Bounds on ground-state correlations in the depleted Kondo model on the stub chain at n = 1

Spin-½ electrons move on an infinite one-dimensional lattice with sites A, B and C in each cell. Each site i of kind B or C also has a localized spin ½, labelled i′. Each cell's bonds, with the far end's cell offset in brackets, are of two types:
  α (backbone): A–B, B–A(1), with t = 1
  β (stubs): A–C, with t = 2
Coordination numbers are 3 for A, 2 for B, and 1 for C.

  H = −Σ_bonds t T_ij + Σ_sites J_K S_i·S_i′,

with T_ij = Σ_σ (c†_iσ c_jσ + h.c.), q_i = n_i − 1 and S_i the spin at i. Here J_K = 0 on A; J_K = 1 on B and C. There is n = 1 electron per site, and e is the ground-state energy per site. What can be proved about ⟨S(B0)·S(B0′)⟩ and ⟨q(A0)²⟩ and about other local means, in any ground state averaged over the translations and point symmetries of H? Sites are named by position, so B1 is site B of cell 1.

Bounds and proved ranges are rounded outwards (lower ends down, upper ends up). Percentages and ratios come from the printed numbers.

Averaging also over spin rotations and the particle–hole symmetry changes none of the means bounded here. The state's expectation values (moments) have the given density, and obey four more kinds of constraint. Minimizing and maximizing a mean over all symmetric moments that do so is a semidefinite program, whose dual certifies the range.

Positivity: ⟨O†O⟩ ≥ 0 for every O on one bond, and for all linear combinations of the following. Operators are taken from windows: those of radius 0 to 2, counted in bonds, around the sites A0 B0 hold 2, 5 and 8 sites. The largest supplies c_i; {b_i, S_i′ c_i}. That of radius 1 supplies S_i; {n_i, n_i², S_i S_i′}; c_i c_i; c†_i c_j; c_i c_j; q_i c_j; S_i c_j; c†_i c_j c_j; S_i S_j; q_i c_l. Here a pair i, j is a bond; l is two bonds from i; b_iσ = (2n_i,−σ − 1)c_iσ. Adjoints and all spin components are included, and an index may be primed. Positivity is also imposed for all O on the sites A0 B0 C0, A0 B0 A1 and B0 A1 B1. These involve 815 moments and give e ≥ −1.8435.

Energy: a ground state lies below every trial state. Uncorrelated sites, filled at random so as to minimize just the on-site terms, have energy −0.5. A Fermi sea among frozen local spins (a net spin of 0.17 per site) gives e ≤ −1.7068. Matrix-product states of bond dimension 16 and 40 give e ≤ −1.8254 and −1.8274, the last with Sᶻ = 1/2 per cell. So the moments' energy is held below −1.8274.

Stationarity: ⟨[H, O]⟩ = 0 for every number-conserving O. A search among O of low degree gave 32 independent equations with no new moments, raising the bound to −1.8419.

Stability: the state is a ground state of H − μN for some chemical potential μ, so ⟨O†[H − μN, O]⟩ ≥ 0. This is imposed for linear combinations of one-site operators from the window of radius 1. Particle–hole symmetry allows μ = 0, so they may add or remove particles. For Hermitian O it is the sum rule ⟨[O, [H, O]]⟩ ≥ 0:
  O = q(B0) gives 2⟨T(A0,B0)⟩ ≥ 0;
  O = Sᶻ(B0) gives 0.5⟨T(A0,B0)⟩ − (2/3)⟨S(B0)·S(B0′)⟩ ≥ 0.

The table has the proved ranges as constraints are added, and then as some are weakened again.
constraints | ⟨S(B0)·S(B0′)⟩ | ⟨q(A0)²⟩ | seconds
single bonds and energy | −0.726 to 0.228 | 0.1201 to 0.8645 | <0.1
positivity and energy | −0.632 to −0.387 | 0.4218 to 0.5671 | 4
+ stationarity | −0.594 to −0.409 | 0.4844 to 0.5038 | 3
+ stability | −0.594 to −0.409 | 0.4867 to 0.5017 | 4
all four, with the mean-field ceiling −1.7068 | −0.604 to −0.050 | 0.4849 to 0.5089 | 5
no energy ceiling | −0.604 to −0.045 | 0.4849 to 0.5089 | 5
no energy ceiling and no stability | −0.663 to 0.250 | 0.0000 to 1.0000 | 3
For ⟨S(B0)·S(B0′)⟩, stationarity narrows the range by 24%. With no ceiling it is 3.0 times as wide, and there stability cuts 39% of the range. For ⟨q(A0)²⟩, stationarity narrows the range by 87%, and stability then narrows it by 23%. With no ceiling it is 1.6 times as wide, and there stability cuts 98% of the range.

With all constraints, and P_ij = c†_i↑ c†_i↓ c_j↓ c_j↑ + h.c., the proved ranges are these, beside uncertified values.
mean | bonds apart | proved range | best trial state | mean field
⟨q(A0)²⟩ | 0 | 0.4867 to 0.5017 | 0.4956 | 0.4986
⟨q(B0)²⟩ | 0 | 0.176 to 0.316 | 0.203 | 0.240
⟨q(C0)²⟩ | 0 | 0.410 to 0.493 | 0.462 | 0.445
⟨T(A0,B0)⟩ | 1 | 0.642 to 0.799 | 0.676 | 0.762
⟨T(A0,C0)⟩ | 1 | 1.604 to 1.758 | 1.723 | 1.667
⟨S(B0)·S(B0′)⟩ | 0 | −0.594 to −0.409 | −0.558 | −0.180
⟨S(C0)·S(C0′)⟩ | 0 | −0.263 to −0.081 | −0.127 | −0.083
⟨S(A0)·S(C0)⟩ | 1 | −0.297 to −0.252 | −0.285 | −0.265
⟨S(A0)·S(B0)⟩ | 1 | −0.092 to −0.031 | −0.050 | −0.064
⟨S(B0′)·S(C0′)⟩ | 2 | −0.120 to 0.230 | 0.109 | 0.250
⟨S(B0′)·S(B1′)⟩ | 2 | −0.358 to 0.239 | 0.030 | 0.250
⟨S(B0)·S(C0)⟩ | 2 | −0.015 to 0.079 | 0.036 | 0.069
⟨q(A0) q(C0)⟩ | 1 | −0.392 to −0.323 | −0.373 | −0.347
⟨q(A0) q(B0)⟩ | 1 | −0.098 to −0.038 | −0.059 | −0.073
⟨q(A0) q(A1)⟩ | 2 | −0.086 to 0.080 | −0.0001 | −0.00001
⟨P(A0,B0)⟩ | 1 | 0.039 to 0.100 | 0.059 | 0.073

The sign of the spin correlation is antiferromagnetic for ⟨S(B0)·S(B0′)⟩, ⟨S(C0)·S(C0′)⟩, ⟨S(A0)·S(C0)⟩ and ⟨S(A0)·S(B0)⟩, and left open for ⟨S(B0′)·S(C0′)⟩, ⟨S(B0′)·S(B1′)⟩ and ⟨S(B0)·S(C0)⟩. The ranges prove, for instance, ⟨q(A0)²⟩ > ⟨q(B0)²⟩, ⟨q(C0)²⟩ > ⟨q(B0)²⟩, ⟨T(A0,C0)⟩ > ⟨T(A0,B0)⟩ and ⟨S(C0)·S(C0′)⟩ > ⟨S(B0)·S(B0′)⟩. They exclude the mean-field value of ⟨S(B0)·S(B0′)⟩, ⟨S(B0′)·S(C0′)⟩ and ⟨S(B0′)·S(B1′)⟩. The energy itself is known to 1.1% of the 1.3274 gained over the uncorrelated sites: −1.8419 ≤ e ≤ −1.8274.